Frustrating spins 1 on a 7-site fragment of the triangular lattice

All 7 sites have spin s = 1. H = Σ J Sᵢ·Sⱼ over 10 bonds:
J = 3 on 1–3, 3–4, 3–5, 5–6
J = 2 on 2–3, 4–6, 5–7
J = x on 1–2, 4–5, 6–7
As x rises from 0, bound the first point x* at which the ground state's total spin changes.

Bounds are rounded outwards (lower ones down, upper ones up), and the intercepts and slopes of the states' lines are rounded up. Percentages come from the printed bounds.

Write H = A + xB. For x ≤ 0, Lieb–Mattis applies to the sublattices {1,2,4,5} and {3,6,7}, of spins 4×1 = 4 and 3×1 = 3, so S = 1. Let E be the lowest energy with S = 1, and F that of the other 7 sectors. Certified diagonalization (<0.1 s) gives, at x = 0:
S | multiplets | energy ≥ | slope ⟨B⟩ ≤
0 | 36 | −21.168 | 1.004
1 | 91 | −23.299 | 2.911
2 | 105 | −22.365 | 2.681
3 | 84 | −20.387 | 2.396
4 | 49 | −15.927 | 2.622
The 3 sectors left out have energy ≥ −8.447.

Split B into solvable pieces:
  S₁·S₂ ≥ −1×(1 + 1) = −2
  S₄·S₅ ≥ −1×(1 + 1) = −2
  S₆·S₇ ≥ −1×(1 + 1) = −2
So B ≥ −2 − 2 − 2 = −6. By Weyl, F ≥ −22.365 − 6x while E's state at x = 0 gives E ≤ −23.298 + 2.911x, so x* ≥ 0.933/8.911 ≥ 0.104.

E and F are concave, so they lie above their chords and below their states' lines ⟨A⟩ + x⟨B⟩. The spin holds while one of E's lines is under F's chords, and has changed once one of F's lines is under E's chords. A coarse scan first finds the spin changed at x = 3, so start there.
x = 3: E ≥ −22.303 with line −12.881 − 3.14x, and F ≥ −22.712 (S = 0) with line −11.118 − 3.864x.
  −23.298 + 2.911x minus F's chord is −0.933 at 0 and 8.147 at 3, so x* ≥ 3×0.933/9.08 ≥ 0.30.
  −11.118 − 3.864x minus E's chord is 12.181 at 0 and −0.407 at 3, so x* ≤ 3×12.181/12.588 ≤ 2.91.
x = 2: E ≥ −20.123 with line −17.991 − 1.065x, and F ≥ −19.963 (S = 0) with line −17.755 − 1.103x.
  −23.298 + 2.911x minus F's chord is −0.933 at 0 and 2.487 at 2, so x* ≥ 2×0.933/3.42 ≥ 0.54.
  −11.118 − 3.864x minus E's chord is 1.277 at 2 and −0.407 at 3, so x* ≤ 2 + 1×1.277/1.684 ≤ 2.76.
x = 1: E ≥ −20.441 with line −23.193 + 2.753x, and F ≥ −20.252 (S = 0) with line −21.063 + 0.813x.
  [0, 1] is safe: at worst, at 1, −20.440 < −20.252.
  −23.193 + 2.753x minus F's chord is −0.188 at 1 and 2.276 at 2, so x* ≥ 1 + 1×0.188/2.464 ≥ 1.07.
x = 1.5: E ≥ −19.837 with line −19.649 − 0.125x, and F ≥ −19.906 (S = 0) with line −20.655 + 0.501x.
  −23.193 + 2.753x minus F's chord is −0.188 at 1 and 0.8425 at 1.5, so x* ≥ 1 + 0.5×0.188/1.0305 ≥ 1.09.
  −20.655 + 0.501x minus E's chord is 0.287 at 1 and −0.0665 at 1.5, so x* ≤ 1 + 0.5×0.287/0.3535 ≤ 1.41.
x = 1.2: E ≥ −19.9297 with line −22.0924 + 1.8024x, and F ≥ −20.0963 (S = 0) with line −20.9783 + 0.7351x.
  −23.193 + 2.753x minus F's chord is −0.188 at 1 and 0.2069 at 1.2, so x* ≥ 1 + 0.2×0.188/0.3949 ≥ 1.095.
  −20.9783 + 0.7351x minus E's chord is 0.1978 at 1 and −0.16648 at 1.2, so x* ≤ 1 + 0.2×0.1978/0.36428 ≤ 1.109.
x = 1.1: E ≥ −20.1693 with line −23.0854 + 2.6512x, and F ≥ −20.172 (S = 0) with line −21.0279 + 0.7782x.
  −23.0854 + 2.6512x minus F's chord is −0.1822 at 1 and 0.00292 at 1.1, so x* ≥ 1 + 0.1×0.1822/0.18512 ≥ 1.0984.
  −21.0279 + 0.7782x minus E's chord is 0.1913 at 1 and −0.00258 at 1.1, so x* ≤ 1 + 0.1×0.1913/0.19388 ≤ 1.0987.

So 1.0984 ≤ x* ≤ 1.0987. The width is 0.027% of the lower end, and Weyl's bound reached 9.5% of that end. To first order in x, S = 0 would cross at (−21.168 + 23.299)/(2.911 − 1.004) ≈ 1.12. Classical spins start to cant near 1.20. Further diagonalization finds a ground state with S = 0 at x = 1.11; S = 1 at x = 2; S = 0 at x = 3, 4 and 6; S = 1 at x = 10 and 20.